A sum of squares for the transverse-field Ising model on a graph of five sites and five bonds

Each site has a spin ½ with Pauli matrices X, Y, Z, and a string is a product of these. Enclose the lowest eigenvalue E₀ of
  (a) H = Z₁Z₂ + Z₁Z₃ + Z₂Z₄ + Z₃Z₄ − 3Z₄Z₅ − X₁ − X₂ − X₃ − 4X₄ − 5X₅
  (b) H = 2Z₁Z₂ + 2Z₁Z₃ + 3Z₂Z₄ + 3Z₃Z₄ + 3Z₄Z₅ − 2X₁ − 2X₂ − 2X₃ − X₄ − X₅

Bounds are rounded outwards (lower ones down, upper ones up). Unless stated otherwise, percentages come from the rounded numbers as printed.

(a) Giving each term its own lowest eigenvalue, E₀ ≥ −19. The aim is to write the energy as a constant plus squares A†A, whose means cannot be negative. H is unchanged by the site permutation (2 3). Average the ground state over the group that this generates, and write ≃ between operators that then have equal means. Then H ≃ 2Z₁Z₂ + 2Z₂Z₄ − 3Z₄Z₅ − X₁ − 2X₂ − 4X₄ − 5X₅. In A†A, two strings with real coefficients leave a cross term only if they commute, and a relative factor i reverses that. Take
  A₁ = 2Z₁Z₃ − 3X₃ + 5X₄ − 2iZ₂Y₄ + iZ₄Y₅
    A₁†A₁ = 43 + 20Z₁Z₃X₄ − 30X₃X₄ + 20Z₂Z₄ + 10Y₄Y₅ ≃ 43 + 20Z₁Z₂X₄ − 30X₂X₄ + 20Z₂Z₄ + 10Y₄Y₅
  A₂ = 4Z₁Z₂ − Z₂Z₄ − 3iY₁Z₂ + 2Z₂Z₃
    A₂†A₂ = 30 − 8Z₁Z₄ − 24X₁ + 16Z₁Z₃ − 4Z₃Z₄ ≃ 30 − 8Z₁Z₄ − 24X₁ + 16Z₁Z₂ − 4Z₂Z₄
  A₃ = 6 − 3Z₄Z₅ − 5X₅ + iY₄Z₅
    A₃†A₃ = 71 − 36Z₄Z₅ − 60X₅ − 6X₄ − 10Y₄Y₅
  A₄ = 8 + 2Z₁Z₃ + 2Z₃Z₄ − 3X₃ − 5X₄ − iZ₄Y₅
    A₄†A₄ = 107 + 32Z₁Z₃ + 32Z₃Z₄ − 48X₃ − 80X₄ + 8Z₁Z₄ − 20Z₁Z₃X₄ + 30X₃X₄ + 10Y₄Y₅ ≃ 107 + 32Z₁Z₂ + 32Z₂Z₄ − 48X₂ − 80X₄ + 8Z₁Z₄ − 20Z₁Z₂X₄ + 30X₂X₄ + 10Y₄Y₅
Let W = A₁†A₁ + A₂†A₂ + 2A₃†A₃ + A₄†A₄, and compare it with the energy term by term:
operator | coefficient in W | in 24H
Z₁Z₂ | 16 + 32 = 48 | 48
Z₂Z₄ | 20 − 4 + 32 = 48 | 48
Z₄Z₅ | 2·(−36) = −72 | −72
X₁ | −24 | −24
X₂ | −48 | −48
X₄ | 2·(−6) − 80 = −92 | −96
X₅ | 2·(−60) = −120 | −120
Z₁Z₂X₄ | 20 − 20 = 0 | 0
X₂X₄ | −30 + 30 = 0 | 0
Y₄Y₅ | 10 + 2·(−10) + 10 = 0 | 0
Z₁Z₄ | −8 + 8 = 0 | 0
1 | 43 + 30 + 2·71 + 107 = 322 | 0
So 24H ≃ W − 322 − 4X₄. As ⟨W⟩ ≥ 0 and no string's mean exceeds 1 in size, E₀ ≥ (−322 − 4)/24 = −163/12 ≥ −13.5834.

For an upper bound, start from the state with X₁ = X₂ = X₃ = X₄ = X₅ = 1. With c = cos θ and s = sin θ, U = exp(iθG/2) has U†PU = cP + i·sPG if P anticommutes with G. Apply U in turn for
  G = Y₄Z₅, c₁ = 24/25, s₁ = 7/25
  G = Z₁Y₃, c₂ = 15/17, s₂ = −8/17
  G = Z₁Y₂, c₃ = 15/17, s₃ = −8/17
  G = Z₂Y₄, c₄ = 40/41, s₄ = −9/41
Only products of the fixed strings have nonzero means in the starting state, so ⟨Z₁Z₂⟩ = s₃ = −8/17, ⟨Z₁Z₃⟩ = s₂ = −8/17, ⟨Z₂Z₄⟩ = c₁s₄ = −216/1025, ⟨Z₃Z₄⟩ = c₁s₂s₃s₄ = −13824/296225, ⟨Z₄Z₅⟩ = s₁c₄ = 56/205, ⟨X₁⟩ = c₂c₃ = 225/289, ⟨X₂⟩ = c₃c₄ = 600/697, ⟨X₃⟩ = c₂ = 15/17, ⟨X₄⟩ = c₁c₄ = 192/205, ⟨X₅⟩ = c₁ = 24/25. This gives ⟨H⟩ = −8/17 − 8/17 − 216/1025 − 13824/296225 − 3·(56/205) − 225/289 − 600/697 − 15/17 − 4·(192/205) − 5·(24/25) ≤ −13.0861.

Hence −13.5834 ≤ E₀ ≤ −13.0861, a gap of 3.8% of the trial energy's depth below the spectrum's mean (at 0). Numerically (uncertified) E₀ ≈ −13.2954, so the lower bound has 58% of the slack. Of the unrounded lower bound's slack in the ground state, in shares rounded to add up, the squares in turn hold 29%, 36%, 4%, 24%, and the leftover terms 7%.

(b) Term by term, E₀ ≥ −21. Average as before. Then H ≃ 4Z₁Z₂ + 6Z₂Z₄ + 3Z₄Z₅ − 2X₁ − 4X₂ − X₄ − X₅. Take
  A₁ = 8 + 6Z₂Z₄ − 4X₂ − X₄ + iZ₁Y₂
    A₁†A₁ = 118 + 96Z₂Z₄ − 64X₂ − 16X₄ + 12Z₁X₂Z₄ + 8X₂X₄ + 8Z₁Z₂
  A₂ = 9 + 6Z₁Z₂ + 3Z₁Z₃ − 5X₁ − 3iY₂Z₄ + 4iZ₂Y₄ − 4iZ₃Y₄
    A₂†A₂ = 192 + 108Z₁Z₂ + 54Z₁Z₃ − 90X₁ + 4Z₂Z₃ − 36Z₁X₂Z₄ − 24X₂X₄ ≃ 192 + 162Z₁Z₂ − 90X₁ + 4Z₂Z₃ − 36Z₁X₂Z₄ − 24X₂X₄
  A₃ = 3Z₄ + 3Z₅ − iY₅
    A₃†A₃ = 19 + 18Z₄Z₅ − 6X₅
Let W = 3A₁†A₁ + A₂†A₂ + 8A₃†A₃:
operator | in W | in 48H
Z₁Z₂ | 3·8 + 162 = 186 | 192
Z₂Z₄ | 3·96 = 288 | 288
Z₄Z₅ | 8·18 = 144 | 144
X₁ | −90 | −96
X₂ | 3·(−64) = −192 | −192
X₄ | 3·(−16) = −48 | −48
X₅ | 8·(−6) = −48 | −48
Z₁X₂Z₄ | 3·12 − 36 = 0 | 0
X₂X₄ | 3·8 − 24 = 0 | 0
Z₂Z₃ | 4 | 0
1 | 3·118 + 192 + 8·19 = 698 | 0
So 48H ≃ W − 698 + 6Z₁Z₂ − 6X₁ − 4Z₂Z₃. Thus E₀ ≥ (−698 − 6 − 6 − 4)/48 = −119/8 = −14.875.

For an upper bound, take these blocks side by side (unnormalized, with Z = 1 on ↑):
  |↑⟩ + 4|↓⟩ on site 1, with ⟨X₁⟩ = 8/17, ⟨Z₁⟩ = −15/17
  5|↑↑↓⟩ + |↑↓↓⟩ + |↓↑↓⟩ on sites 2, 3 and 4, with ⟨X₂⟩ = ⟨X₃⟩ = 10/27, ⟨Z₂⟩ = ⟨Z₃⟩ = 25/27, ⟨X₄⟩ = 0, ⟨Z₄⟩ = −1, ⟨Z₂Z₄⟩ = ⟨Z₃Z₄⟩ = −25/27
  5|↑⟩ + |↓⟩ on site 5, with ⟨X₅⟩ = 5/13, ⟨Z₅⟩ = 12/13
A term's mean is the product of its parts' means in the blocks. This gives ⟨H⟩ = 2·(−15/17)·(25/27) + 2·(−15/17)·(25/27) + 3·(−25/27) + 3·(−25/27) + 3·(−1)·(12/13) − 2·(8/17) − 2·(10/27) − 2·(10/27) − 5/13 ≤ −14.4000.

Hence −14.875 ≤ E₀ ≤ −14.4000, a gap of 3.3% of the trial energy's depth below the spectrum's mean (at 0). Numerically E₀ ≈ −14.5685, so the lower bound has 65% of the slack. The squares hold 19%, 39%, 9%, and the leftover terms 33%.